Casimir bounds for spins 2 on a ring of 12 with second-neighbour bonds

All 12 sites have spin s = 2. H = Σ J Sᵢ·Sⱼ over 24 bonds:
J = 2 on 1–3, 1–11, 2–4, 2–12, 3–4, 3–5, 4–5, 4–6, 5–6, 5–7, 6–8, 7–9, 8–10, 9–10, 9–11, 10–11, 10–12, 11–12
J = −1 on 1–2, 1–12, 2–3, 6–7, 7–8, 8–9
Bound E₀, the lowest of its 2.4×10⁸ energies, by splitting H into solvable pieces.

Bounds are rounded outwards (lower ones down, upper ones up). Gaps, the slack and its shares come from the printed numbers.

If H is a sum of pieces, E₀ is at least the sum of their lowest eigenvalues. S(A) sums the spins on the sites A, so S(A)² = Σ s(s+1) + 2Σ Sᵢ·Sⱼ. Two such spins of sizes a and b, coupled to c (written a ⊗ b → c), have S(A)·S(B) = [c(c+1) − a(a+1) − b(b+1)]/2. Images are under the 4 symmetries generated by (1 8)(2 7)(3 6)(4 5)(9 12)(10 11) and (1 7)(2 8)(3 9)(4 10)(5 11)(6 12).

Minimizing each bond, E₀ ≥ −6×2×2 − 18×2×2×(2 + 1) = −240. That would need S₄·S(2,3,5,6) = −4×6 = −24, below its minimum −18.

A star is a site with some of its neighbours. A linear program shares the couplings among stars:
  S₄·S(2,3,5,6) ≥ −2×(8 + 1) = −18; likewise S₅·S(3,4,6,7), S₁₀·S(8,9,11,12) and S₁₁·S(1,9,10,12)
  S₃·S(1,4,5) ≥ −2×(6 + 1) = −14; likewise S₆·S(4,5,8), S₉·S(7,10,11) and S₁₂·S(2,10,11)
  S₁·S(3,11) ≥ −2×(4 + 1) = −10; likewise S₂·S(4,12), S₇·S(5,9) and S₈·S(6,10)
  −S₁·S₂ ≥ −2×2 = −4; likewise S₇·S₈
  −S₁·S₁₂ ≥ −2×2 = −4; likewise S₂·S₃, S₆·S₇ and S₈·S₉
Pairs in several pieces get their full J: 2×1 = 2 on 1–3, 1–11, 3–4, 3–5, 4–5 (and pairs equivalent by symmetry). So E₀ ≥ −4×18 − 4×14 − 4×10 − 2×4 − 4×4 = −192. No weights do better: ⟨Sᵢ·Sⱼ⟩ = 4 on 1–2, 1–12, 2–3, 6–7, 7–8, 8–9; −6 on 1–3, 2–12, 4–5, 6–8, 7–9, 10–11; −4 on 1–11, 2–4, 3–4, 3–5, 4–6, 5–6, 5–7, 8–10, 9–10, 9–11, 10–12, 11–12 obeys all such inequalities at this energy. But it makes S(3,4,5)² = 18 + 2×(−2×4 − 6) = −10, below its minimum 0.

Adding triangles:
  0.5 S₃·S(1,4,5) ≥ −0.5×2×(6 + 1) = −7; likewise S₆·S(4,5,8), S₉·S(7,10,11) and S₁₂·S(2,10,11)
  0.5 S₄·S(2,3,6) ≥ −0.5×2×(6 + 1) = −7; likewise S₅·S(3,6,7), S₁₀·S(8,9,12) and S₁₁·S(1,9,12)
  1.5 S₁·S(3,11) ≥ −1.5×2×(4 + 1) = −15; likewise S₂·S(4,12), S₇·S(5,9) and S₈·S(6,10)
  0.5 S(3,4,5)² ≥ 0; likewise S(4,5,6)², S(9,10,11)² and S(10,11,12)²
  −S₁·S₂ ≥ −2×2 = −4; likewise S₇·S₈
  −S₁·S₁₂ ≥ −2×2 = −4; likewise S₂·S₃, S₆·S₇ and S₈·S₉
Pairs in several pieces get their full J: 1.5 + 0.5 = 2 on 1–3, 1–11; 1 + 2×0.5 = 2 on 3–4, 3–5; 2×1 = 2 on 4–5 (and pairs equivalent by symmetry). Subtract the squares' s(s+1) terms, 6×6 = 36. So E₀ ≥ −4×7 − 4×7 − 4×15 − 2×4 − 4×4 − 36 = −176. Bicliques such as S(1,2)·S(3,12) gain nothing.

S(A)², S(B)² and S(A)·S(B) commute, so mixed pieces are solvable too, bonded or not:
  S₄·S(2,3,5,6) + 0.25 S(2,3,5,6)² is least at 2 ⊗ 4 → 2: (−10) + 0.25×20 = −5 [4 images]
  −0.5 S₁·S(9,10,12) + 0.25 S(9,10,12)² is least at 2 ⊗ 2 → 4: −0.5×4 + 0.25×6 = −0.5 [4 images]
  −0.5 S₁·S(2,12) + 0.5 S(2,12)² is least at 2 ⊗ 1 → 3: −0.5×2 + 0.5×2 = 0 [4 images]
  S₁·S(3,11) ≥ −2×(4 + 1) = −10; likewise S₂·S(4,12), S₇·S(5,9) and S₈·S(6,10)
  −0.5 S₁·S₁₂ ≥ −0.5×2×2 = −2; likewise S₂·S₃, S₆·S₇ and S₈·S₉
  −2 S₃·S₆ ≥ −2×2×2 = −8; likewise S₉·S₁₂
Pairs in several pieces get their full J: −2×0.5 = −1 on 1–2; 2×1 = 2 on 1–3, 1–11, 4–5; 0.5 − 0.5 = 0 on 1–9, 1–10; 0.5 − 3×0.5 = −1 on 1–12; 1 + 2×0.5 = 2 on 3–4, 3–5; 4×0.5 − 2 = 0 on 3–6 (and pairs equivalent by symmetry). Subtract the squares' s(s+1) terms, 11×6 = 66. So E₀ ≥ −4×5 − 4×0.5 − 4×10 − 4×2 − 2×8 − 66 = −152.

Any state's mean energy bounds E₀ from above. A collinear state with 2, 3, 6, 7, 10, 11 down frustrates 1–2, 4–5, 7–8, 10–11 and gives −16×8 − 4×4 + 2×4 + 2×8 = −120. In a coupled state Sᵢ acts as gᵢS(A) (projection theorem), with g = 1 at first. Joining A to B adds the energy K times the product S(A)·S(B), where K = Σ J gᵢgⱼ over the bonds between them:
  Align S(1,9,12) to 6: g = 1/3, inner bonds −1×4 = −4.
  Align S(2,3,6) to 6: g = 1/3, inner bonds −1×4 = −4.
  S(1,9,12) with S₁₁, 6 ⊗ 2 → 4: product (20 − 42 − 6)/2 = −14, K = 3×2×(1/3) = 2, energy −28; g scales by (42 − 14)/20 = 7/5 and −2/5.
  S(2,3,6) with S₄, 6 ⊗ 2 → 4: product (20 − 42 − 6)/2 = −14, K = 3×2×(1/3) = 2, energy −28; g scales by (42 − 14)/20 = 7/5 and −2/5.
  S(2,3,4,6) with S₁₀, 4 ⊗ 2 → 6: product (42 − 20 − 6)/2 = 8, K = 0, energy 0; g scales by (20 + 8)/42 = 2/3 and 1/3.
  S(2,3,4,6,10) with S₈, 6 ⊗ 2 → 4: product (20 − 42 − 6)/2 = −14, K = 2×(14/45) + 2×(1/3) = 58/45, energy −812/45; g scales by (42 − 14)/20 = 7/5 and −2/5.
  S(1,9,11,12) with S₅, 4 ⊗ 2 → 6: product (42 − 20 − 6)/2 = 8, K = 0, energy 0; g scales by (20 + 8)/42 = 2/3 and 1/3.
  S(2,3,4,6,8,10) with S₇, 4 ⊗ 2 → 6: product (42 − 20 − 6)/2 = 8, K = −1×(98/225) − 1×(−2/5) = −8/225, energy −64/225; g scales by (20 + 8)/42 = 2/3 and 1/3.
  S(1,5,9,11,12) with S(2,3,4,6,7,8,10), 6 ⊗ 6 → 0: product (0 − 42 − 42)/2 = −42, K = 4138/3375, energy −57932/1125.
So E₀ ≤ −2×4 − 2×28 − 812/45 − 64/225 − 57932/1125 = −133.824, with S = 0.

method | certified E₀ | relative gap to −139.12
24 bonds | ≥ −240.00 | 73%
+ 132 stars | ≥ −192.00 | 38%
+ 12 triangles | ≥ −176.00 | 27%
+ 12 bicliques | ≥ −176.00 | 27%
22 pieces as above | ≥ −152.00 | 9.3%
best mixed pieces found on pairs, ≤ 6 connected sites, stars or bicliques (0.2 s) | ≥ −146.94 | 5.6%
SDP, ⟨O†O⟩ ≥ 0 for O linear in the spins (21 moments, <0.1 s) | ≥ −180.01 | 29%
SDP, O quadratic (612 moments, 0.5 s) | ≥ −139.78 | 0.47%
collinear | ≤ −120.00 | 14%
coupled | ≤ −133.82 | 3.8%
matrix-product state (80 multiplets kept, S = 0, 2 s) | ≤ −139.12 | 0

Uncertified ⟨Sᵢ·Sⱼ⟩, averaged over images, in the matrix-product state (coupled state in brackets): −3.27 (−3.50) on 1–2, −4.54 (−4.07) on 1–3, −4.98 (−4.67) on 1–11, 3.62 (3.74) on 1–12, −4.34 (−4.37) on 3–4, −4.17 (−4.37) on 3–5, 3.26 (3.48) on 4–5. The last split's slack, −139.12 + 152 = 12.88, divides among its pieces by how far their means in that state (from unrounded correlations) exceed their minima:
piece | mean | minimum | share with images
−0.5 S₁·S(2,12) + 0.5 S(2,12)² | 1.28 | 0 | 40%
−0.5 S₁·S(9,10,12) + 0.25 S(9,10,12)² | 0.04 | −0.5 | 17%
S₄·S(2,3,5,6) + 0.25 S(2,3,5,6)² | −4.49 | −5 | 16%
S₁·S(3,11) | −9.52 | −10 | 15%
−2 S₃·S₆ | −7.57 | −8 | 7%
−0.5 S₁·S₁₂ | −1.81 | −2 | 6%
Rounding makes the shares total 101%.